Glauber dynamics of the three-state Potts model on the three-leg tube

Every site of the three-leg tube (each site has 2 leg bonds and 2 rung bonds) has a colour a, b or c. A configuration's weight has a factor 2/3 per leg bond with equal colours, 5/3 per rung bond with equal colours and 1/2 per a. At rate 1 each site is redrawn given the rest. Bound the generator's least nonzero decay rate Δ, for all large periodic systems whose length is a multiple of 6 cells.

All bounds and ranges are rounded outwards (lower limits down, upper ones up). The percentage width comes from the printed bounds.

Dobrushin's bound. A one-site difference between two coupled copies heals at rate 1. It spreads to a neighbour no faster than its influence, the total variation by which it changes that neighbour's law. So Δ ≥ 1 − Σ influence. Throughout, outside neighbours are treated as independent, even if shared or adjacent, which only adds cases. A site's law, as one neighbour (the partner) changes, with one row for each value of its odds, up to symmetry:
other neighbours | odds a:b:c without the partner | odds if the partner is a, b, c | influence (decimals rounded up)
leg bond (largest only):
leg a, rung ab | 5:15:9 | 10:45:27, 5:10:9, 5:15:6 | 25/156
leg a, rung bc | 1:5:5 | 2:15:15, 3:10:15, 3:15:10 | 5/28
leg a, rung bb | 3:25:9 | 2:25:9, 9:50:27, 3:25:6 | 225/1462
leg b, rung aa | 25:12:18 | 25:18:27, 25:8:18, 25:12:12 | 15/98
leg b, rung ac | 5:4:10 | 5:6:15, 15:8:30, 15:12:20 | 185/1222
leg b, rung ab | 15:20:18 | 5:10:9, 45:40:54, 15:20:12 | 900/6533
leg b, rung bc | 9:20:30 | 3:10:15, 27:40:90, 9:20:20 | 1270/7693
leg b, rung bb | 27:100:54 | 9:50:27, 81:200:162, 27:100:36 | 0.1621
rung bond (largest only):
leg aa, rung a | 10:27:27 | 50:81:81, 10:45:27, 10:27:45 | 9/41
leg aa, rung b | 2:15:9 | 10:45:27, 2:25:9, 2:15:15 | 65/288
leg ab, rung a | 5:6:9 | 25:18:27, 5:10:9, 5:6:15 | 21/104
leg ab, rung c | 1:2:5 | 5:6:15, 3:10:15, 3:6:25 | 95/476
leg ab, rung b | 3:10:9 | 5:10:9, 9:50:27, 3:10:15 | 135/602
leg bc, rung b | 9:20:12 | 15:20:12, 27:100:36, 9:20:20 | 1640/7987
leg bb, rung a | 15:8:18 | 25:8:18, 45:40:54, 15:8:30 | 192/901
leg bb, rung b | 27:40:54 | 45:40:54, 81:200:162, 27:40:90 | 0.2076
Here 1 − (2·5/28 + 2·65/288) gives Δ ≥ 0.191.

Pairs. Minus the generator is a sum H of projectors hₓ = 1 − (conditional average over site x), which commute unless adjacent, so H² ≥ H + Σ{h,h′} over bonds. Also {h,h′} ≥ −c(h + h′), with c the two sites' maximal correlation given the rest. The largest distinct values:
bond | their odds without each other | joint weights | c²
leg | 5:15:9, 1:5:5 | [[10,75,75], [45,150,225], [27,135,90]] | 0.0273
leg | 1:5:5, 1:5:5 | [[2,15,15], [15,50,75], [15,75,50]] | 25/784
leg | 1:5:5, 27:100:54 | [[54,300,162], [405,1000,810], [405,1500,540]] | 0.0275
leg | 1:5:5, 9:20:30 | [[18,60,90], [135,200,450], [135,300,300]] | 0.0285
rung | 2:15:9, 3:10:9 | [[10,20,18], [45,250,135], [27,90,135]] | 0.04958
rung | 2:15:9, 3:9:10 | [[10,18,20], [45,225,150], [27,81,150]] | 0.04955
rung | 3:10:9, 3:10:9 | [[45,90,81], [90,500,270], [81,270,405]] | 0.04974
rung | 3:10:9, 3:9:10 | [[15,27,30], [30,150,100], [27,81,150]] | 0.04973
So c ≤ 5/28 on leg bonds and 0.2231 on rung bonds. Then 1 − (2·5/28 + 2·0.2231) gives Δ ≥ 0.196.

Clusters. A semidefinite program shares the products in H² among the connected sets of k sites, so that each set's Σb{h,h′} + Σah is ≥ 0 for every boundary. Then Δ ≥ 1 − Σa, summed over the sets that contain a site.
k | shapes | boundary cases | Δ ≥ (each a constant) | Δ ≥ (each a depends on the neighbours) | unknowns in the latter | seconds
2 | 2 | 342 | 0.196 | 0.302 | 108 | 0.6

Upper bound. Δ ≤ ⟨H²⟩/⟨H⟩ for any test function. Take Σεₓuₓ, with u = 0, 1, −1 on a, b, c and ε changing sign across leg bonds only. With dₓ = hₓuₓ, the ratio is 1 + 2Σ_bonds Re(ε*ε′)⟨dd′⟩/Σ_sites |ε|²⟨d²⟩. Each average lies between its extremes over all boundary conditions of a surrounding patch:
patch | ⟨d²⟩ | ⟨dd′⟩ leg | ⟨dd′⟩ rung | Δ ≤
8 sites (0.06 s) | 0.663 to 0.709 | 0.088 to 0.105 | −0.14 to −0.124 | 0.402
10 sites (0.08 s) | 0.669 to 0.688 | 0.0907 to 0.0994 | −0.133 to −0.125 | 0.373
12 sites (0.3 s) | 0.675 to 0.687 | 0.0918 to 0.095 | −0.132 to −0.127 | 0.364
Per cell, the last is 1 + (−6·0.0918 − 6·0.127)/(3·0.687). So 0.302 ≤ Δ ≤ 0.364, a width of 17% of the upper bound.